Bounds on the spin states of a square-planar d⁵ complex

The cluster has seven orbitals and nine electrons, with model parameters in eV:
- ion A: orbitals xz, yz, xy, z² and x²−y² at ε = −9, with x²−y² raised by 1.5; U = 3, J = 0.5
- ligand L: orbitals z² and x²−y² at ε = 0; no interaction
Each atom has Σ εᵢnᵢ + U Σ nᵢ↑nᵢ↓, plus Kanamori's (U − 5J/2)nᵢnⱼ − 2J Sᵢ·Sⱼ + J(c†ᵢ↑c†ᵢ↓cⱼ↓cⱼ↑ + h.c.) for each pair of its orbitals. The hopping −t Σσ (c†ᵢσ cⱼσ + h.c.) has t = 1 for A(z²)–L(z²); t = 1.7 for A(x²−y²)–L(x²−y²). Ligand orbitals are named after the d orbitals whose symmetry they share.

E(S) is this finite model's lowest energy with total spin S, measured from −28.5 eV, the rounded minimum without hopping. Which spin is lowest, and how much of the Hilbert space does a proof need?

Bounds are rounded outwards (lower ones down, upper ones up, after a tiny safety margin that can shift even round values). Unless stated otherwise, differences and percentages come from the printed numbers.

Write n(s) for an atom with n electrons and spin s. The atomic multiplets used below are
- A: 5(5/2) at −28.5; 5(3/2) at −27.081; 5(1/2) at −25.581 and −24.303; 6(2) at −26.5 and −25; 6(1) at −25.637, −24.5 and −23; 6(0) at −24.637; 7(3/2) at −23 and −21.5; 7(1/2) at −21.5
- L: 0 for any filling

Sort the states of spin S into classes by the multiplet on each atom. If a state's parts have lengths xₖ, then ⟨H⟩ ≥ Σ fₖxₖ² − 2Σ τₖₗxₖxₗ, where fₖ is class k's atomic energy and τₖₗ, for l < k, is the norm of the hopping between two classes. So this comparison matrix's lowest eigenvalue bounds E(S) from below. H also conserves the parity of the electron count in each of {A(z²), L(z²)}, {A(x²−y²), L(x²−y²)}, A(xz), A(yz) and A(xy), so each parity sector can have its own matrix, and E(S) is at least the least of their bounds. Numerically a lowest state lies in (even, even, even, even, odd) for S = 1/2, (odd, even, odd, even, odd) for S = 3/2 and (odd, odd, odd, odd, odd) for S = 5/2. There the matrix has 23 classes for S = 1/2, 12 classes for S = 3/2 and four classes for S = 5/2, of which the table lists the main ones.

class | A L | f | τ to earlier rows, S = 1/2 | τ to earlier rows, S = 3/2 | τ to earlier rows, S = 5/2 | x² at the bound, S = 3/2 | true weight
1 | 5(5/2) 4(0) | 0 | no such state | no such state | – | – | –
2 | 5(3/2) 4(0) | 1.419 | no such state | – | no such state | 0.417 | 0.448
3 | 6(2) 3(1/2) | 2 | no such state | 1.88 to 2 | 1.00 to 1 | 0.303 | 0.324
4 | 6(1) 3(1/2) | 2.863 | – | 0.991 to 2 | no such state | 0.087 | 0.079
5 | 5(1/2) 4(0) | 2.919 | 0.991 to 4 | no such state | no such state | – | –
6 | 6(2) 3(1/2) | 3.5 | no such state | no such state | 1.70 to 1 | – | –
7 | 6(0) 3(1/2) | 3.863 | 0.572 to 5 | no such state | no such state | – | –
8 | 6(1) 3(1/2) | 4 | 2.06 to 5 | 1.45 to 2 | no such state | 0.086 | 0.068
9 | 5(1/2) 4(0) | 4.197 | 0.720 to 4, 0.415 to 7 | no such state | no such state | – | –
10 | 6(1) 3(1/2) | 5.5 | 0.196 to 5, 1.99 to 9 | 0.113 to 2 | no such state | 0.001 | 0.00004
11 | 7(3/2) 2(1) | 5.5 | 1.93 to 4, 0.943 to 8, 0.667 to 10 | 0.612 to 3, 1.52 to 4, 0.791 to 8 | no such state | 0.027 | 0.020
12 | 7(1/2) 2(0) | 7 | 1.18 to 4, 1.18 to 7, 0.577 to 8, 0.408 to 10 | no such state | no such state | – | –
13 | 7(1/2) 2(1) | 7 | 0.681 to 4, 2.04 to 7, 0.333 to 8, 0.236 to 10 | 1.36 to 4, 1.00 to 8 | no such state | 0.009 | 0.007
14 | 7(3/2) 2(0) | 7 | no such state | 1.90 to 3, 0.135 to 4, 1.47 to 8, 0.707 to 10 | no such state | 0.039 | 0.035
the rest | … | … | … | … | … | 0.031 | 0.019

With their entries unrounded, the whole matrices' lowest eigenvalues are at least −0.787, −1.307 and −1.080. Next, keep all states below a cut in f. Alone they give an upper bound. Keeping their coupling to the rest, whose own block is replaced by floors from its comparison matrix, gives a lower bound. For S = 3/2 the cuts keep 0, 34, 140, 200 and 224 of 224 states. The last row is a verified diagonalization, and the others took 1.8 s in all.

method | E(1/2) | E(3/2) | E(5/2)
classes by charge alone | ≥ −1.088 | ≥ −1.591 | ≥ −1.382
classes by multiplet | ≥ −2.377 | ≥ −2.392 | ≥ −1.098
classes by multiplet and parity | ≥ −0.787 | ≥ −1.307 | ≥ −1.080
cut at 1 eV | ≥ −0.787 | ≥ −1.307 | [−1.080, 0.001]
cut at 3 eV | [−0.787, 1.900] | [−1.307, −0.369] | [−1.080, −0.414]
cut at 6 eV | [−0.534, 0.237] | [−1.175, −0.829] | [−1.080, −0.980]
cut at 10 eV | [−0.294, −0.121] | [−1.166, −1.134] | [−1.080, −1.079]
cut at 16 eV | [−0.269, −0.263] | [−1.166, −1.165] | [−1.080, −1.079]
all states | [−0.2689, −0.2688] | [−1.1659, −1.1658] | [−1.0791, −1.0790]

For S = 3/2 the multiplet bound in the sector shown misses the last row's upper end by 0.1412 eV, or 12% of |E(3/2)|, which measures the gain from hopping. Making the true state's couplings between classes all negative accounts for 21% of the unrounded slack; that part is interference around loops of classes. Finer classes needn't help: for S = 1/2 and 3/2, splitting the charge classes by multiplet lowers the bound. The ground state is a quartet, and the sextet is 86.7 to 86.9 meV higher. Given its upper bound, the rows down to classes by multiplet already exclude the other spins shown.

With every hopping scaled, the bound by multiplet and parity and a numerical eigenvector give these brackets.

factor | E(1/2) | E(3/2) | E(5/2) | width/|E(3/2)|
0.25 | [2.414, 2.431] | [1.0720, 1.0752] | [−0.08140, −0.08139] | –
0.5 | [1.565, 1.672] | [0.408, 0.434] | [−0.31042, −0.31041] | –
1.5 | [−3.565, −2.491] | [−3.304, −2.989] | [−2.08549, −2.08548] | 11%
2 | [−6.522, −4.861] | [−5.444, −4.933] | [−3.21417, −3.21416] | 10%